Ground-space overlaps and the gap of a 5-state chain with a matrix-product ground state

On an infinite chain with the states |0⟩, |1⟩, |2⟩, |3⟩, |4⟩, Ω has amplitudes ⋯A(s₁)A(s₂)⋯, where
A(0) = [[0,0,1], [1,0,0], [0,−2,0]]
A(1) = [[2,0,0], [0,−1,0], [0,0,1]]
A(2) = [[1,0,0], [0,2,0], [0,0,−1]]
A(3) = [[0,1,0], [0,0,1], [2,0,0]]
A(4) = [[0,0,2], [2,0,0], [0,1,0]]
In H = Σhᵢ, each h projects 2 adjacent sites on the kernel of their density matrix in Ω. Bound the bulk gap Δ.

All bounds are rounded outwards (lower ones down, upper ones up). Percentages come from the printed bounds.

The entries of A(s₁)A(s₂) give the 2-site states that occur in Ω:
(1,1): 2|03⟩ + 4|11⟩ + 2|12⟩ + 2|21⟩ + |22⟩ + |30⟩ + 2|34⟩ + 4|43⟩
(1,2): −2|00⟩ + |04⟩ + 2|13⟩ + |23⟩ − |31⟩ + 2|32⟩ − 4|40⟩ + 2|44⟩
(1,3): |01⟩ − |02⟩ + 2|10⟩ + 4|14⟩ + |20⟩ + 2|24⟩ + |33⟩ + 2|41⟩ − 2|42⟩
(2,1): 2|01⟩ + |02⟩ − |10⟩ − 2|14⟩ + 2|20⟩ + 4|24⟩ + 2|33⟩ + 4|41⟩ + 2|42⟩
(2,2): |03⟩ + |11⟩ − 2|12⟩ − 2|21⟩ + 4|22⟩ − 2|30⟩ + |34⟩ + 2|43⟩
(2,3): |00⟩ + 2|04⟩ − |13⟩ + 2|23⟩ + |31⟩ − |32⟩ + 2|40⟩ + 4|44⟩
(3,1): −2|00⟩ − 4|04⟩ + 2|13⟩ − 2|23⟩ + 4|31⟩ + 2|32⟩ + |40⟩ + 2|44⟩
(3,2): 2|01⟩ − 4|02⟩ − 2|10⟩ + |14⟩ + 2|20⟩ − |24⟩ + 2|33⟩ − |41⟩ + 2|42⟩
(3,3): −2|03⟩ + |11⟩ − |12⟩ − |21⟩ + |22⟩ + 2|30⟩ + 4|34⟩ + |43⟩
They span 9 of 25 dimensions. Products of length 2 span all 3×3 matrices and 3 sites have exactly 9 zero-energy states. So on any longer stretch those differ only by their end indices, and Ω is the infinite chain's only one.

Lower bounds. Let εₘ be the least nonzero level of m consecutive terms with open ends. Terms more than 1 apart commute, so their products are ≥ 0, and ‖h‖ ≤ 1. Squaring the block and adding its translates, as Knabe did, then gives Δ ≥ (mεₘ − 1)/(m − 1), which no length below makes positive. A semidefinite program also finds a γ for which H² − γH splits into positive m-term pieces and positive distant products, so Δ ≥ γ.
m | largest matrix | εₘ ≥ | unknowns in the program | γ | seconds
2 | 42 | 0.0615 | 51 | fails (≈ −0.47) | 0.05
3 | 209 | 0.0837 | 2301 | 0.0959 | 6

The transfer map E(X) = ΣA(s)XA(s)ᵀ is [[5,1,5], [5,5,1], [4,5,2]] on X₁₁,X₂₂,X₃₃ and [[0,1,5], [0,−3,2], [2,0,1]] on X₁₂,X₂₃,X₃₁ (likewise transposed). From (x − 11)(x² − x + 4)(x³ + 2x² − 13x − 34)² = 0 its top eigenvalue is λ = 11, with left eigenvector L = diag(49, 34, 31) and right R = diag(1, 1, 1). The next in modulus is 3.79, so the correlation length is 0.939.

Inner products of n-site ground states are entries of Eⁿ, here block by block:
E²: [[50,35,36], [54,35,32], [53,39,29]]; [[10,−3,7], [4,9,−4], [2,2,11]]
E³: [[569,405,357], [573,389,369], [576,393,362]]; [[14,19,51], [−8,−23,34], [22,−4,25]]
They fix δ = ‖G_XY G_YZ − G_XYZ‖, where G projects on the zero-energy states of adjacent stretches X, Y, Z. Following Fannes, Nachtergaele and Werner, cover the chain by blocks XY of m terms, s = |X| = |Z| sites apart. Each is at least εₘ(1 − G), and those projectors add up to an operator with gap at least 1 − 2δ. Averaging over the s placements gives Δ ≥ (s/m)εₘ(1 − 2δ):
2+1+2 sites: δ ≤ 0.648, no bound
2+2+2 sites: δ ≤ 0.146, Δ ≥ (2/3)·0.0837·0.708 ≥ 0.0395
Nachtergaele's martingale method instead sorts an excitation by the leftmost site Z at which it leaves the ground space. If YZ has n sites and m terms, X is infinite and δ√n < 1, then Δ ≥ εₘ(1 − δ√n)²/m:
∞+2+1 sites: δ ≤ 0.174, δ√3 ≤ 0.302, Δ ≥ 0.0615·0.698²/2 ≥ 0.0149
∞+3+1 sites: δ ≤ 0.0795, δ√4 ≤ 0.159, Δ ≥ 0.0837·0.841²/3 ≥ 0.0197

One site has density matrix [[207,0,0,0,104], [0,261,−1,0,0], [0,−1,216,0,0], [0,0,0,207,0], [104,0,0,0,363]]/1254. A single mode Σₓe^(ikx)(Oₓ − ⟨O⟩)Ω is orthogonal to Ω, so Δ is at most its energy f/S, where f and S are the Fourier sums over all x of ⟨O₀†HOₓ⟩ and of the connected Cₓ = ⟨O₀†Oₓ⟩. Cₓ and S come from unrounded values. The 9 best distinct bounds from the |s⟩⟨t|, with k the best multiple of π/2 or π/3 for each O:
O | ⟨O⟩ | C₀, C₁, C₂ | f | k | S | Δ ≤
|0⟩⟨3| | 0 | 69/418, −47/6897, 0.00331 | 0.195 + 0.00343 cos k | π | 0.182 | 1.06
|1⟩⟨2| | −1/1254 | 0.172, 0.0263, 0.00320 | 0.225 + 0.0124 cos k | 0 | 0.230 | 1.04
|1⟩⟨3| | 0 | 69/418, 58/6897, 0.0133 | 0.1938 + 0.007694 cos k | 0 | 0.2174 | 0.927
|3⟩⟨0| | 0 | 69/418, −47/6897, 0.00331 | 0.204 + 0.0142 cos k | π | 0.182 | 1.05
|3⟩⟨1| | 0 | 87/418, 58/6897, 0.0133 | 0.2548 + 0.005420 cos k | 0 | 0.2605 | 0.999
|4⟩⟨0| | 52/627 | 0.158, −0.0202, −0.00429 | 0.1320 − 0.02012 cos k | 2π/3 | 0.1831 | 0.776
|4⟩⟨1| | 0 | 87/418, 89/13794, 0.0103 | 0.1709 − 0.008484 cos k | 0 | 0.2464 | 0.660
|4⟩⟨2| | 0 | 36/209, 7/6897, −97/25289 | 0.161 − 0.00117 cos k | π/3 | 0.180 | 0.892
|4⟩⟨3| | 0 | 69/418, 292/6897, −41/75867 | 0.1301 + 0.03866 cos k | 0 | 0.2579 | 0.655
Optimizing a plane wave of one tensor that replaces the A's on 1, 2, 3 sites (36, 180, 900 parameters, 7 s) gives Δ ≤ 0.184, 0.143, 0.140 at k = π.

So 0.0959 ≤ Δ ≤ 0.140, a width of 32% of the upper bound. Overlapping blocks reach 28% of the upper bound, and the martingale method 14%.